Two protons and eight neutrons in the 0g9/2 shell with a hexadecapole force: bounds on the lowest I = 1, T = 3 level

Two protons and eight neutrons occupy one j = 9/2 orbit, a finite basis of 20 states. In MeV,
H = −n₀ − 0.6 n₁ − 0.02 n₂ + 0.4 n₃ + 0.41 n₄ + 0.02 n₅ − 0.38 n₆ − 0.26 n₇ + 0.43 n₈ − 0.13 n₉,
where n_J counts the pairs of angular momentum J = 0, …, 9 (isospin 1 for even J, 0 for odd). The pair energies are those of a pure hexadecapole–hexadecapole attraction, rounded. Bound E, the lowest of the three levels with total spin I = 1 and isospin T = 3.

Bounds are rounded outwards (lower ones down, upper ones up), and the certificate's collected terms down. Gaps and percentages come from the printed numbers.

⟨H⟩ depends only on the mean n_J ≥ 0, so minimizing it under any conditions that every state obeys bounds E from below. There are 10·9/2 = 45 pairs, so E ≥ 45·(−1) = −45. Written as a sum over pairs, T² fixes Y = n₀ + n₂ + n₄ + n₆ + n₈ at T(T + 1)/2 + 3·10·8/8 = 36. Likewise I² fixes X = 2 n₁ + 6 n₂ + 12 n₃ + 20 n₄ + 30 n₅ + 42 n₆ + 56 n₇ + 72 n₈ + 90 n₉ at I(I + 1) + 10·8·j(j + 1) = 2 + 1980 = 1982. These sum rules give −19.87, at n₀ = 170/21, n₆ = 586/21 and n₉ = 9.

The square of the rank-k multipole operator (k = 2, …, 9) can't be negative. Recoupled into pairs, it is G_k = 10 + 2 Σ R_k(J) n_J ≥ 0, with R_k(J) = −10(−1)^J{9/2 9/2 J; 9/2 9/2 k} (a 6j symbol). The isovector one (k ≥ 1) is G′_k = 30 + 2 (Σ_(J even) − 3 Σ_(J odd)) R_k(J) n_J ≥ 0. The SO(5) quasi-spin Casimir gives n₀ = [(10 − v)(16 − v)/4 + t(t + 1) − 12]/10 at seniority v and reduced isospin t. State counting allows (v, t) = (4, 1), so n₀ = 4/5.

Of these 19 inequalities the minimum violates seven. Each step imposes the violated one that raises the bound most. Only the closest runners-up are named, and bounds come from the unrounded minima.
1. G₇ = 10 − (43758 n₀ − 5746 n₁ − 21216 n₂ + 11424 n₃ + 11288 n₄ − 19176 n₅ + 12597 n₆ − 4603 n₇ + 927 n₈ − 81 n₉)/21879 is −22.2 there. Imposing G₇ ≥ 0 gives E ≥ −12.95, at n₁ ≈ 1.11, n₂ ≈ 6.73, n₆ ≈ 29.27 and n₉ ≈ 7.89. In its place, n₀ ≤ 4/5 would give −16.99, G′₁ (which was −39) would give −17.61 and G₅ (which was −12) would give −17.83.
2. G₆ = 10 + (858 n₀ + 130 n₁ − 416 n₂ − 160 n₃ + 328 n₄ + 104 n₅ − 365 n₆ + 247 n₇ − 75 n₈ + 9 n₉)/429 is −20.9 there. Imposing G₆ ≥ 0 gives E ≥ −8.57, at n₀ ≈ 5.68, n₂ ≈ 9.42, n₆ ≈ 12.97, n₈ ≈ 7.93 and n₉ = 9. In its place, G′₁ (which was −23) would give −11.76, G′₆ (which was −2.9) would give −12.79 and n₀ ≥ 4/5 would give −12.79.
3. Imposing n₀ ≤ 4/5 gives E ≥ −4.81, at n₀ = 4/5, n₂ ≈ 3.52, n₄ ≈ 5.09, n₆ ≈ 18.66, n₇ = 9 and n₈ ≈ 7.94. In its place, G₃ (which was −5.6) would give −7.11.
4. G₂ = 10 + (66 n₀ + 58 n₁ + 43 n₂ + 23 n₃ + n₄ − 19 n₅ − 32 n₆ − 32 n₇ − 12 n₈ + 36 n₉)/33 is −13.4 there. Imposing G₂ ≥ 0 gives E ≥ −3.88, at n₀ = 4/5, n₁ ≈ 6.17, n₂ ≈ 1.06, n₄ ≈ 3.13, n₆ ≈ 16.34, n₇ ≈ 2.83 and n₈ ≈ 14.66. In its place, G′₆ (which was −0.73) would give −4.71.
5. G₃ = 10 − (6006 n₀ + 4550 n₁ + 2093 n₂ − 555 n₃ − 2429 n₄ − 2709 n₅ − 1120 n₆ + 1568 n₇ + 2940 n₈ − 1764 n₉)/3003 is −8.89 there. Imposing G₃ ≥ 0 gives E ≥ −3.68, at n₀ = 4/5, n₁ ≈ 3.55, n₂ ≈ 2.61, n₄ ≈ 5.01, n₆ ≈ 16.60, n₇ ≈ 3.52, n₈ ≈ 10.98 and n₉ ≈ 1.94. In its place, G′₂ (which was −12) would give −3.69.
Now all 19 hold. For a certificate, subtract the conditions with rounded multipliers, collect terms, and give all 45 pairs the lowest coefficient:
H ≥ H − 0.34496 G₇ − 0.52506 G₆ − 1.5003 (4/5 − n₀) − 0.091705 G₂ − 0.022486 G₃ − 0.99485 (Y − 36) − 0.0081963 (X − 1982)
≥ 41.0173 − 0.9932 n₀ − 0.9933 n₁ − 0.9933 n₂ + 0.6095 n₃ − 0.9933 n₄ − 0.6231 n₅ − 0.9933 n₆ − 0.9933 n₇ − 0.9933 n₈ − 0.9933 n₉
≥ 41.0173 − 45·0.9933 ≥ −3.69. The unrounded certificate, which isn't printed, proves the stronger −3.68.
Leaving out one group at a time, the linear program falls to −10.68 without the even-rank G_k, to −5.97 without seniority and to −3.92 without the odd-rank G_k, and can spare the G′_k.

Trial states in this sector bound E from above. One of greatest G₂, with n_J ≈ 0.80, 0.64, 5.35, 1.14, 7.34, 2.03, 10.06, 1.74, 12.44, 3.46, gives E ≤ 2.85. The best I = 1, T = 3 vector in 140 determinants (0.1 s), with n_J ≈ 0.80, 0.62, 4.68, 1.46, 6.93, 1.28, 11.61, 2.95, 11.98, 2.70, gives E ≤ 1.81. The best vector's excess of 5.50 MeV over −3.69 comes from the certificate's terms (multiplier times value in the unrounded state), led by 1.6028·1.46 for n₃ (43%), 0.34496·3.32 for G₇ (21%), 0.52506·2.10 for G₆ (20%), 0.3702·1.28 for n₅ (9%) and 0.091705·3.76 for G₂ (6%).

For O of the form a†a†a† (T1) or a†a†a (T2), the three-body terms of O†O + OO† ≥ 0 cancel, which leaves 49 matrix conditions on the n_J, of size ≤ 10. Step 5 violates 22, above all T2 at rank 5/2 and isospin 1/2. That one implies 18 n₀ − 66 n₁ + 46 n₂ − 7 n₃ + 16 n₄ + 95 n₅ − 24 n₆ + 66 n₇ − 4 n₈ − 34 n₉ ≥ 0, where step 5 has −296, and this cut alone gives −3.30. With all 49, a minimum (uncertified) has n_J ≈ 0.80, 1.12, 3.77, 0.71, 6.97, 1.27, 14.00, 2.97, 10.47, 2.93.
conditions | E ≥ | gap | time
sum rules | −19.87 | 1642% | <1 ms
linear program | −3.68 | 416% | 2 ms
+ T1 | −2.00 | 289% | 20 ms
+ T2 | −0.36 | 164% | 70 ms
Gaps to the upper bound are shares of the 1.32 MeV of binding below 3.13, the mean energy of all T = 3 states. So −0.36 ≤ E ≤ 1.81 MeV, with the lower bound from the T2 row, whose own certificate isn't printed.

Nearby spins have these numbers of levels, two lower bounds and upper bound.
I | levels | linear program | + T1, T2 | E ≤
0 | 4 | −5.99 | −2.29 | 0.43
1 | 3 | −3.68 | −0.36 | 1.81
2 | 11 | −5.15 | −2.26 | 1.33
3 | 9 | −4.20 | −1.61 | 1.72
4 | 15 | −5.03 | −2.06 | 1.37
5 | 12 | −4.05 | −1.47 | 1.36
6 | 16 | −4.85 | −1.73 | 1.01
7 | 12 | −3.84 | −1.22 | 1.73
The lowest T = 3 level lies at or below 0.43. Run on all 17 possible spins, listed or not, the linear program excludes none. Adding T1 and T2 leaves I ≤ 12, the least bound among the rest being 0.80 at I = 13.